A two-dimensional exciton near a dielectric interface in a magnetic field

At the distance d = 3 begins a medium with 3 times the permittivity, so v = 1/r − 0.5/√(r² + 36). In excitonic units the relative motion in the continuum plane has H = −½∇² + V, with V = −v + 0.005r² for equal masses and zero pseudomomentum in a field B = 0.2. Enclose E, the lowest level with angular momentum m = 3.

Bounds are rounded outwards (lower ones down, upper ones up), and coefficients so as to raise the parabola. Gaps and percentages come from the printed numbers.

On radial functions, with measure r dr, H = −½(d²/dr² + (1/r)d/dr) + 4.5/r² + V. Near 0, v ≈ 1/r − 1/12, and far out v ≈ 0.5/r + 9/r³. Since V ≥ −1/r, the Coulomb level with no nodes, n = 7/2, gives E ≥ −1²/(2·3.5²) = −2/49. V is concave in r², so it lies below the parabola −0.1842 + 0.007133r² that touches at r = 5.8. Its frequency is ω = √0.014266, so E ≤ −0.1842 + 4ω ≤ 0.2936.

The positive function ψ = r³ (r + 320)^(7680) exp(−(170/7)r) has
  Hψ/ψ = V − 14450/49 + 1/r + (1306188/7)/(r + 320) − 29487360/(r + 320)².
Interval arithmetic shows that this exceeds 0.267 everywhere, so by Barta's theorem E does too.
Some values, each from the unrounded v:
r | r·v | V | parabola | Hψ/ψ
0.2 | 0.983 | −4.92 | −0.184 | 0.338
0.5 | 0.958 | −1.92 | −0.182 | 0.332
1 | 0.918 | −0.913 | −0.177 | 0.321
3 | 0.776 | −0.214 | −0.120 | 0.287
4 | 0.723 | −0.101 | −0.0701 | 0.276
5 | 0.680 | −0.0110 | −0.00588 | 0.269
8 | 0.600 | 0.245 | 0.272 | 0.282
10 | 0.571 | 0.443 | 0.529 | 0.320
30 | 0.510 | 4.48 | 6.24 | 2.04

Temple's E ≥ ⟨H⟩ − variance/(ρ − ⟨H⟩) needs a floor ρ under all but one level of m = 3. Counting nodes in a staircase below V gives ρ = 0.475. The trial φ = r³ (1 + (201/350)r)exp(−0.86r) has Hφ = r³ (1.2784 − (371649/1750000)r)exp(−0.86r) + (V + 1/r)φ, so ⟨H⟩ ≈ 0.25509 − 0.14194 + 0.16887 = 0.28202, the first term being kinetic, with variance 0.00368. Subtracting 0.00368/0.193 gives E ≥ 0.262.

Lehmann's and Ritz's bounds from r³ (1 + (α − 2/7)r)exp(−αr), with a geometric sequence of α chosen afresh in each row. The moments (uncertified) are Ritz's, and the variance is that of the mixture with the highest Temple bound. Gaps are relative to the last ⟨v⟩.
functions | first α | ratio | ⟨r⟩ | ⟨v⟩ | variance | lower | upper | gap/⟨v⟩ | seconds, given the α
1 | 0.86 | – | 5.52 | 0.142 | 0.0037 | 0.262 | 0.283 | 0.15 | 0.005
2 | 1 | 1.2 | 5.49 | 0.138 | 0.0013 | 0.2707 | 0.2763 | 0.041 | 0.007
3 | 0.75 | 1.2 | 5.49 | 0.137 | 5.2e-4 | 0.2727 | 0.2751 | 0.018 | 0.008
5 | 0.9 | 1.2 | 5.49 | 0.136 | 1.8e-4 | 0.27407 | 0.27447 | 0.0029 | 0.01
8 | 0.6 | 1.2 | 5.49 | 0.136 | 1.9e-5 | 0.274353 | 0.274398 | 3.3e-4 | 0.02
12 | 0.5 | 1.2 | 5.50 | 0.136 | 5.3e-7 | 0.2743902 | 0.2743925 | 1.7e-5 | 0.02
17 | 0.3 | 1.2 | 5.50 | 0.136 | 1.3e-7 | 0.27439165 | 0.27439222 | 4.2e-6 | 0.03

So 0.27439165 ≤ E ≤ 0.27439222. Half of the variance comes from r < 5.5 with one function, and from r < 7.8 with 17. Relative to ⟨v⟩, the earlier lower bounds fall short of the best upper one by 232% (Coulomb) and 5.4% (Barta).

Varying d:
d | parabola | lower | upper
1.05 | 0.3142 | 0.30134 | 0.30135
2.1 | 0.3035 | 0.28619 | 0.28620
3 | 0.2936 | 0.27439 | 0.27440
4.2 | 0.2826 | 0.26229 | 0.26231
8.4 | 0.2617 | 0.24061 | 0.24063